Weighted clusters for the SU(3) Heisenberg model on the pendant-spin NbO net, J = (1, 1)

SU(3) spins, each with three colours, sit on the infinite NbO net with one extra site hanging from every site. Its 3D cell has six sites (A1 to A3, B1 to B3), and A2(−1,−1,0) is A2 shifted by (−1,−1,0) cells. Each cell's nine bonds form two symmetry classes:
class 1, J₁ = 1: A1–A2, A1–A2(−1,−1,0), A1–A3(−1,0,0), A1–A3(0,0,1), A2–A3, A2–A3(0,1,1) (making a connected net)
class 2, J₂ = 1: A1–B1, A2–B2, A3–B3 (to the pendant sites, making dimers)
H = Σ J Pᵢⱼ counts each bond once. Pᵢⱼ swaps two sites' colours. Bound the ground-state energy per site, e.

Bounds are rounded outwards (lower ones down, upper ones up), and a tiny safety margin can shift even round values. Gaps and percentages come from the printed numbers.

Let p₁, p₂ be the means of ⟨P⟩ over each class. Then e = p₁ + 0.5 p₂. The contents of Young diagrams with at most three rows show p₂ ≥ −1 on a bond and 4p₁ + p₂ ≥ −2 on a five-arm star (A1, A2, B1, A3(−1,0,0), A3(0,0,1), A2(−1,−1,0)). Multiplying by 0.25 and 0.25 and summing gives e ≥ −0.7500.

Any state bounds e from above. These repeat a unit along the given cell vectors, perhaps with commuting or disjoint gates on top, so that interval arithmetic can evaluate them on the infinite lattice.
optimized unit | repeated by | e ≤
six unentangled spins | (1,0,0) (0,1,0) (0,0,1) | 10⁻⁶
one 10-site and one 8-site cluster | (1,1,−1) (1,0,1) (0,1,1) | −0.4174
one 10-site and one 8-site cluster joined by three 3-site gates | (1,1,−1) (1,0,1) (0,1,1) | −0.4610

For Anderson's cluster bound, spread one cell's total couplings, 6 for p₁ and 3 for p₂, over the matching terms in a cluster, to make an operator W. Averaged over its symmetry copies, ⟨W⟩ = 6e in the ground state, so e ≥ λ/6 for its lowest eigenvalue λ. The weights can be tuned, and other terms added with weights that cancel over equivalent places, since neither changes that average. These are five of 27 clusters tried with tuned weights, each the best trade-off of bound and simplicity in its size range, except IV, picked as a weaker contrast:
I, A1 with four of its five neighbours: A1, A2(−1,−1,0), A3(−1,0,0), A3(0,0,1), B1
II, A1 with its five neighbours and one further site: A1, A2(−1,−1,0), A2, A3(−1,0,0), A3(0,0,1), B1, B2(−1,−1,0)
III, a class-2 bond with its four neighbours and three further sites: A1, B1, A2(−1,−1,0), A2, A3(−1,0,0), A3(0,0,1), B2(−1,−1,0), B3(−1,0,0), B3(0,0,1)
IV, A1 with four of its five neighbours and four further sites: A1, A2, A3(−1,0,0), A3(0,0,1), A2(−1,−1,0), B2, B3(−1,0,0), B3(0,0,1), B2(−1,−1,0)
V, A1 with its five neighbours and four further sites: A1, B1, A2, A3(−1,0,0), A3(0,0,1), A2(−1,−1,0), B2, B3(−1,0,0), B3(0,0,1), B2(−1,−1,0)

The table has certified lower bounds on e, with the number of free weights in brackets. The gap is from a row's best bound to the best trial state's energy, relative to 0.9610, that state's depth below the infinite-temperature energy 0.5.
cluster | sites | bonds by class | equal weights | tuned weights | added pair terms | added three-site terms | gap | seconds
I | 5 | 3+1 | −0.8334 | −0.8334 (1) | −0.8334 (2) | −0.8334 (3) | 39% | 0.2
II | 7 | 4+2 | −0.7365 | −0.7193 (3) | −0.6643 (8) | −0.6591 (18) | 21% | 0.6
III | 9 | 4+4 | −0.7840 | −0.7015 (4) | −0.6515 (14) | −0.6413 (42) | 19% | 5
IV | 9 | 4+4 | −0.8863 | none free | none free | none free | 44% | 0.1
V | 10 | 4+5 | −0.7893 | −0.6882 (1) | −0.6499 (2) | not run | 20% | 1
On III, tuned weights close 26% of the gap from −0.7840, added pair terms 15% and added three-site terms 3.2%. The 7 sites of II beat the 9 of IV by 0.2272.

Number the sites of V from 1 to 10. Each row's terms share its weight evenly.
for | terms | equal weight | mean in a ground state of that W | tuned weight
p₁ | 1–3, 1–4, 1–5, 1–6 | 6 | −0.436 | 6
p₂ | 1–2 | 0.6 | −0.047 | 1.83
p₂ | 3–7, 4–8, 5–9, 6–10 | 2.4 | −0.872 | 1.17
Equal weights let p₂ be −0.872 on 3–7 but −0.047 on the equivalent 1–2. Tuning gives these two terms the weights 0.29 and 1.8, and both means become −0.790 in a mixture of the tuned W's lowest states. For the Young diagrams [5,4,1], [4,4,2], [4,3,3], [5,3,2], [6,3,1], W's lowest levels are −4.1290, −4.1288, −4.0848, −3.9765, −3.5426, and no other sector goes below the least of them. With these rounded weights, interval Cholesky factorization proves W ≥ −4.1290, so e ≥ −0.6882.

That optimum still tells apart operators that the lattice makes equivalent. Added terms equalize the set below.
added terms | mean beforehand | weight
P on 1–7, 1–8, 1–9, 1–10 | 0.405 | 0.81
P on 2–3, 2–4, 2–5, 2–6 | −0.018 | −0.81
The three earlier weights are now 6, 2.85, 0.15. With this rounding, W ≥ −3.8992, so e ≥ −0.6499, a gain of 0.0383.

The best lower bound is the table's entry for III with added three-site terms, whose certificate isn't printed. So −0.6413 ≤ e ≤ −0.4610, which is 0.4610 to 0.6413 below the unentangled state's 0.
uncertified mean | optimum of cluster III | best trial state | difference × coefficient in e
p₁ | −0.2904 | −0.0558 | 0.2346
p₂ | −0.7017 | −0.8105 | −0.0544
The last column adds up to 0.1802, which differs from cluster III's gap of 0.1803 owing to rounding.

Retuning cluster III, without added terms, at other values of J₂ gives these bounds, beside its uncertified means:
J₂ | e ≥ | p₁ | p₂
0.25 | −0.4874 | −0.49 | 0.00
0.5 | −0.5001 | −0.41 | −0.38
0.75 | −0.5986 | −0.30 | −0.81
1.25 | −0.8068 | −0.27 | −0.85
1.5 | −0.9142 | −0.27 | −0.87
2 | −1.1332 | −0.25 | −0.89
Used as a trial state at another J₂, the original ground state has energy e + (0.5 p₂)(J₂ − 1), which can't be below that row's bound. Since e ≤ −0.4610, J₂ = 0.25 gives p₂ ≤ (−0.4874 + 0.4610)/(−0.375) ≤ 0.071.